Conserved strings in a compass model on two triangles that share a side

Each site has a spin ½ with Pauli matrices X, Y, Z, and a string is a product of these. Find the lowest eigenvalue E₀, and the next, of
  (a) H = 4Z₁Z₂ + 4X₁X₃ + Y₂Y₃ + 4X₂X₄ + 4Z₃Z₄
  (b) H = −4X₁X₂ − 4Y₁Y₃ − 3Z₂Z₃ − 4Y₂Y₄ − 4X₃X₄
  (c) H = 4Y₁Y₂ + Z₁Z₃ + 4X₂X₃ + 4Z₂Z₄ + Y₃Y₄

Lower bounds are rounded down. Percentages come from the rounded numbers as printed.

(a) A sum Σ aP of mutually anticommuting strings squares to Σ a², so it is at least −√(Σ a²). Splitting the terms into such groups,
  4Z₁Z₂ + 4X₁X₃ ≥ −√(16 + 16) = −4√2
  Y₂Y₃ + 4X₂X₄ + 4Z₃Z₄ ≥ −√(1 + 16 + 16) = −√33
and E₀ ≥ −4√2 − √33 ≥ −11.4015.

The independent strings q₁ = X₁X₂X₃X₄ and q₂ = Z₁Z₂Z₃Z₄ commute with each other and with every term, so each can be set to ±1. Since Z₃Z₄ = q₂·Z₁Z₂, X₂X₄ = q₁·X₁X₃,
  H = (4 + 4q₂)Z₁Z₂ + (4 + 4q₁)X₁X₃ + Y₂Y₃.
Here Z₁Z₂, X₁X₃ and Y₂Y₃ anticommute. In a sector their sum is traceless, and gives a square root with either sign.

Each row is a sector. Its lowest level is the constant, if any, minus the length of each vector of coefficients.
q₁ q₂ | coefficients of Z₁Z₂, X₁X₃, Y₂Y₃ | lowest level
+ + | (8, 8, 1) | −√129 ≈ −11.358
+ − | (0, 8, 1) | −√65 ≈ −8.062
− + | (8, 0, 1) | −√65 ≈ −8.062
− − | (0, 0, 1) | −1

Each choice of the q's and of the roots' signs holds two states. So E₀ = −√129 ≈ −11.3578, with two states. The next level is −√65, and the gap is −√65 + √129 ≈ 3.2956. The first bound was 0.38% too low.

(b) Grouping the terms,
  −4X₁X₂ − 3Z₂Z₃ − 4Y₁Y₃ ≥ −√(16 + 9 + 16) = −√41
  −4X₃X₄ − 4Y₂Y₄ ≥ −√(16 + 16) = −4√2
and E₀ ≥ −4√2 − √41 ≥ −12.0600.

The independent strings q₁ = X₁X₂X₃X₄ and q₂ = Y₁Y₂Y₃Y₄ commute with each other and with every term, so each can be set to ±1. Since X₃X₄ = q₁·X₁X₂, Y₂Y₄ = q₂·Y₁Y₃,
  H = (−4 − 4q₁)X₁X₂ + (−4 − 4q₂)Y₁Y₃ − 3Z₂Z₃.
Here X₁X₂, Y₁Y₃ and Z₂Z₃ anticommute. In a sector their sum is traceless, and gives a square root with either sign.

q₁ q₂ | coefficients of X₁X₂, Y₁Y₃, Z₂Z₃ | lowest level
+ + | (−8, −8, −3) | −√137 ≈ −11.705
+ − | (−8, 0, −3) | −√73 ≈ −8.544
− + | (0, −8, −3) | −√73 ≈ −8.544
− − | (0, 0, −3) | −3

Each choice of the q's and of the roots' signs holds two states. So E₀ = −√137 ≈ −11.7047, with two states. The next level is −√73, and the gap is −√73 + √137 ≈ 3.1607. The first bound was 3.0% too low.

(c) Grouping the terms,
  4Y₁Y₂ + 4X₂X₃ + 4Z₂Z₄ ≥ −√(16 + 16 + 16) = −4√3
  Z₁Z₃ + Y₃Y₄ ≥ −√(1 + 1) = −√2
and E₀ ≥ −√2 − 4√3 ≥ −8.3425.

The independent strings q₁ = Z₁Z₂Z₃Z₄ and q₂ = Y₁Y₂Y₃Y₄ commute with each other and with every term, so each can be set to ±1. Since Y₃Y₄ = q₂·Y₁Y₂, Z₂Z₄ = q₁·Z₁Z₃,
  H = (4 + q₂)Y₁Y₂ + (1 + 4q₁)Z₁Z₃ + 4X₂X₃.
Here Y₁Y₂, Z₁Z₃ and X₂X₃ anticommute. In a sector their sum is traceless, and gives a square root with either sign.

q₁ q₂ | coefficients of Y₁Y₂, Z₁Z₃, X₂X₃ | lowest level
+ + | (5, 5, 4) | −√66 ≈ −8.124
+ − | (3, 5, 4) | −5√2 ≈ −7.071
− + | (5, −3, 4) | −5√2 ≈ −7.071
− − | (3, −3, 4) | −√34 ≈ −5.831

Each choice of the q's and of the roots' signs holds two states. So E₀ = −√66 ≈ −8.1240, with two states. The next level is −5√2, and the gap is −5√2 + √66 ≈ 1.0530. The first bound was 2.7% too low.